Delsarte–Yudin bounds for 58 particles on the sphere S² with the dome-shaped repulsion max(0, 1 − (r/1.1)²)²

N = 58 classical particles lie on the unit sphere in ℝ³, and r is the chord between two. The energy E sums max(0, 1 − (r/1.1)²)² over all 1653 pairs, and E₀ is its minimum. Particles may coincide.

Bounds are rounded outwards (lower ones down, upper ones up). Gaps and the slack on the trial come from the printed bounds.

Write max(0, 1 − (r/1.1)²)² as f(t), with t = x·y = 1 − r²/2. The zonal polynomials of S² are P₁ = t, P₂ = (3t² − 1)/2, P₃ = (5t³ − 3t)/2, P₄ = (35t⁴ − 30t² + 3)/8, P₅ = (63t⁵ − 70t³ + 15t)/8, … By the addition theorem, each structure factor S_k = 1 + (1/29) Σ_pairs P_k(t) is a sum of squares. For h = Σ c_k P_k,
E = 1682 c₀ − 29 h(1) + Σ_pairs (f − h) + 29 Σ_(k≥1) c_k S_k,
so E₀ ≥ 1682 c₀ − 29 h(1) if h ≤ f and c₁, c₂, … ≥ 0. Numerically f = 0.101 + 0.257 P₁ + 0.303 P₂ + 0.240 P₃ + 0.122 P₄ + 0.0190 P₅ − 0.0282 P₆ − 0.0245 P₇ − 0.00154 P₈ + … The negative P₆ term rules out h = f.

Linear programs find h, and interval arithmetic proves h ≤ f. The dual optimum (uncertified) gives a particle w partners at each contact point t, and its first negative S_k shows the least degree worth trying next. Up to degree 2 nothing beats h = 0 noticeably.
degree | t (w) with w ≥ 0.01 | f(t) | lower bound | next S_k ≤ −0.002 (k ≤ 30) | seconds
3 | −0.585 (28.5), 0.548 (28.5) | 0, 0.064 | 53.1 | S₄ = −20 | 0.02
4 | −1 (5.6), −0.376 (26.4), 0.532 (22.3), 1 (2.7) | 0, 0, 0.051, 1 | 110.40 | S₅ = −9.6 | 0.03
5 | −0.935 (6.9), −0.389 (23.2), 0.47 (23.2), 1 (3.6) | 0, 0, 0.015, 1 | 115.70 | S₈ = −7.3 | 0.03
8 | −1 (4), −0.741 (4.7), −0.377 (21.4), 0.466 (23.3), 1 (3.7) | 0, 0, 0, 0.014, 1 | 115.95 | S₉ = −4.2 | 0.04
11 | −0.986 (5.1), −0.485 (17.4), −0.285 (7.4), 0.461 (23.5), 1 (3.7) | 0, 0, 0, 0.012, 1 | 116.199 | S₁₄ = −0.44 | 0.03
15 | −1 (1.4), −0.98 (3.7), −0.483 (17.7), −0.28 (7.1), 0.461 (23.4), 1 (3.7) | 0, 0, 0, 0, 0.012, 1 | 116.203 | S₂₀ = −0.30 | 0.05
30 | −1 (1.6), −0.979 (3.5), −0.482 (17.8), −0.278 (6.9), 0.461 (23.4), 1 (3.7) | 0, 0, 0, 0, 0.012, 1 | 116.205 | – | 0.06

The best of 300 descents puts the particles on 12 sites, to within r = 0.02: 10 sites holding 5 and 2 sites holding 4. Between sites t runs from −1 to 0.459. Its S_k start 0.032, 0.022, 0.019, 0.035, 0.087, 26, 0.0086, 0.021. Its verified energy gives 116.205 ≤ E₀ ≤ 117.172. Random positions average 166.68, so the correlation energy (the amount that the upper bound saves) is 49.51. Relative to the correlation energy, the gap is 129% at degree 3, 14% at 4, 3.0% at 5, 2.5% at 8, 2.0% at 11, 2.0% at 15 and 2.0% at 30.

A short certificate is exactly
h = 0.0863 + 0.2278 P₁ + 0.2808 P₂ + 0.2329 P₃ + 0.1269 P₄ + 0.0353 P₅ + 0.0059 P₈ + 0.004 P₉,
with h ≤ f proved on 18 subintervals. It has h(1) = 0.9999 against f(1) = 1, so E₀ ≥ 116.15. Its slack on the trial is 1.02. From unrounded values, the S_k supply 73.9% of that, including S₁ (20.8%), S₂ (18.0%), S₃ (12.6%), S₄ (12.7%) and S₅ (8.8%). The table shares out the rest, assigning the trial's pairs to the nearest local minimum of f − h.
t | P₁, P₂, P₃, P₄, P₅, P₈, P₉ | f | h | pairs | share of slack
−0.986 | −0.986, 0.958, −0.917, 0.864, −0.8, 0.555, −0.461 | 0 | −0.00003 | 140 | 1.4%
−0.494 | −0.494, −0.134, 0.44, −0.28, −0.103, −0.09, 0.272 | 0 | −0.00002 | 700 | 2.8%
−0.287 | −0.287, −0.376, 0.371, 0.096, −0.347, −0.22, −0.096 | 0 | −0.00005 | 0 | 0%
0.461 | 0.461, −0.181, −0.447, −0.224, 0.171, −0.172, −0.271 | 0.01190 | 0.01189 | 701 | 20.8%
1 | 1, 1, 1, 1, 1, 1, 1 | 1.00000 | 0.99990 | 112 | 1.1%

The same h gives E₀ ≥ 0.04315N² − 0.49995N for every N.
N | lower | trial's sites × occupancy | upper
56 | 107.32 | 8×5 + 4×4 | 108.77
57 | 111.69 | 9×5 + 3×4 | 112.97
58 | 116.15 | 10×5 + 2×4 | 117.172
59 | 120.708 | 11×5 + 1×4 | 121.381
60 | 125.34 | 1×6 + 10×5 + 1×4 | 126.54

Must particles come close? If all pairs have r ≥ r₀, h ≤ f is only needed there, and degree 30 gives E ≥ 116.236 for r₀ = 0.02, E ≥ 116.427 for r₀ = 0.05 and E ≥ 118.58 for r₀ = 0.1. The last exceeds the upper bound, so every ground state has a pair with r < 0.1.